The transverse-field Ising model on a 13-site fragment of the face-centred cubic lattice, at Γ = 1.5

With Pauli matrices on 13 sites, H = C − Γ Σ Xᵢ and C = Σ J ZᵢZⱼ over 24 bonds:
J = −1 on 1–3, 1–5, 2–4, 2–6, 3–5, 3–7, 3–9, 3–11, 4–6, 4–8, 4–10, 4–13, 5–9, 5–11, 5–12, 6–10, 6–12, 6–13, 7–9, 8–10, 9–11, 9–12, 10–12, 10–13
Bound the lowest energy E₀.

Bounds are rounded outwards (lower ones down, upper ones up), and the values g(b) are rounded down before they are summed. Errors come from the printed bounds.

C is least, −24, in 2 configurations, such as all up. So −24 − 13×1.5 = −43.5 ≤ E₀ ≤ −24. Give each site half of its bonds' energy, of size at most ½Σ|J|. Xᵢ anticommutes with that, so E₀ ≥ −4×√(1.5² + 1²) − 2×√(1.5² + 1.5²) − √(1.5² + 2²) − 6×√(1.5² + 2.5²) ≥ −31.447.

No off-diagonal element is positive, so E₀ ≥ min Hψ/ψ over configurations, for any ψ > 0 (Barta). Take ψ = r^(C/2) with r = 0.72. If flipping site i raises C by 2bᵢ, then Hψ/ψ = Σ g(bᵢ) with g(b) = −b/2 − 1.5×0.72ᵇ, which is at least −2.791 at b = 5, −2.404 at 4, −2.06 at 3, −1.778 at 2, −1.58 at 1, −1.5 at 0, −1.584 at −1, −1.894 at −2, −2.519 at −3, −3.582 at −4, −5.253 at −5. The worst configuration at each value of C:
C | configurations | down spins of the worst | Hψ/ψ
−24 | 2 | {} | 6g(5) + g(4) + 2g(3) + 4g(2) ≥ −30.382
−20 | 12 | {1} | 4g(5) + g(4) + 4g(3) + 3g(2) + g(−2) ≥ −29.036
−18 | 4 | {11} | 3g(5) + g(4) + 4g(3) + 4g(2) + g(−3) ≥ −28.648
−16 | 30 | {12} | 2g(5) + 6g(3) + 4g(2) + g(−4) ≥ −28.636
−14 | 72 | {3} | 3g(5) + g(4) + 3g(3) + 2g(2) + g(1) + 2g(0) + g(−5) ≥ −30.346
−12 | 90 | {1,12} | g(5) + 6g(3) + 3g(2) + g(1) + g(−2) + g(−4) ≥ −27.541
−10 | 252 | {5,7} | 3g(5) + g(3) + 3g(2) + 3g(1) + g(0) + g(−2) + g(−5) ≥ −29.154
−8 | 282 | {4,11} | g(4) + 5g(3) + 2g(2) + g(1) + 2g(0) + g(−3) + g(−5) ≥ −28.612
−6 | 416 | {3,12} | g(5) + 3g(3) + 2g(2) + 3g(1) + 2g(0) + g(−4) + g(−5) ≥ −29.102
−4 | 810 | {3,4} | g(4) + 4g(3) + 2g(1) + 4g(0) + 2g(−5) ≥ −30.31
−2 | 1020 | {2,3,12} | 3g(3) + g(2) + 4g(1) + 2g(0) + g(−2) + g(−4) + g(−5) ≥ −28.007
0 | 1386 | {4,5,7} | 2g(3) + g(2) + 4g(1) + 3g(0) + g(−2) + 2g(−5) ≥ −29.118
2 | 1512 | {3,4,5} | 2g(3) + g(2) + 2g(1) + 3g(0) + g(−1) + g(−2) + 2g(−3) + g(−5) ≥ −27.327
4 | 1134 | {3,4,12} | 6g(1) + 4g(0) + g(−4) + 2g(−5) ≥ −29.568
6 | 772 | {1,5,6,7,9,10,11} | 4g(1) + 4g(0) + g(−1) + 2g(−3) + g(−4) + g(−5) ≥ −27.777
8 | 348 | {1,4,5,6,7,9,10,11} | 3g(1) + 2g(0) + 3g(−1) + 2g(−2) + g(−3) + g(−4) + g(−5) ≥ −27.634
10 | 48 | {3,5,6,9,10} | g(1) + 2g(0) + 4g(−1) + 2g(−2) + 3g(−3) + g(−4) ≥ −25.843
12 | 2 | {3,4,5,6,9,10} | 6g(−1) + 4g(−2) + 2g(−3) + g(−4) ≥ −25.7
So Barta's bound is E₀ ≥ −30.382.

The eigenvector certifies −28.49801 ≤ E₀ ≤ −28.49800. It has mean X ≈ 0.45, and weight ≈ 0.45 on the 2 minima of C. Optimized Barta and Rayleigh bounds, with sizes counted after symmetry, and errors from that upper end relative to the 4.498 that it gains below −24:
  log ψ ∝ C (1 parameter): −30.360 (41%) and −27.694 (18%)
  a weight per bond (7 parameters): −29.897 (31%) and −27.778 (16%)
  + ZᵢZⱼ at distance 2 (14 parameters): −29.084 (13%) and −28.219 (6.2%)
  + all ZᵢZⱼ (23 parameters): −29.023 (12%) and −28.368 (2.9%)
  + any function of each bᵢ (32 parameters, 0.2 s): −28.598 (2.2%) and −28.459 (0.87%)
Minimizing ⟨H⟩ subject only to ⟨O†O⟩ ≥ 0 needs no enumeration. It gives −29.003 (11%; 74 moments) with O spanned by 1 and single Paulis, −29.003 (11%; 174 moments) with bond ZZ too and −28.540 (0.93%; 1116 moments, 1 s) with all bond strings.

The two simple lower bounds at other fields, each retuned:
Γ | anticommutation ≥ | r | Barta ≥ | E₀ ≤
0.25 | −24.26 | 0.484 | −24.35 | −24.12
1 | −27.66 | 0.6552 | −27.19 | −26.02
3 | −46.40 | 0.832 | −44.40 | −42.03
10 | −132.47 | 0.9489 | −131.40 | −130.66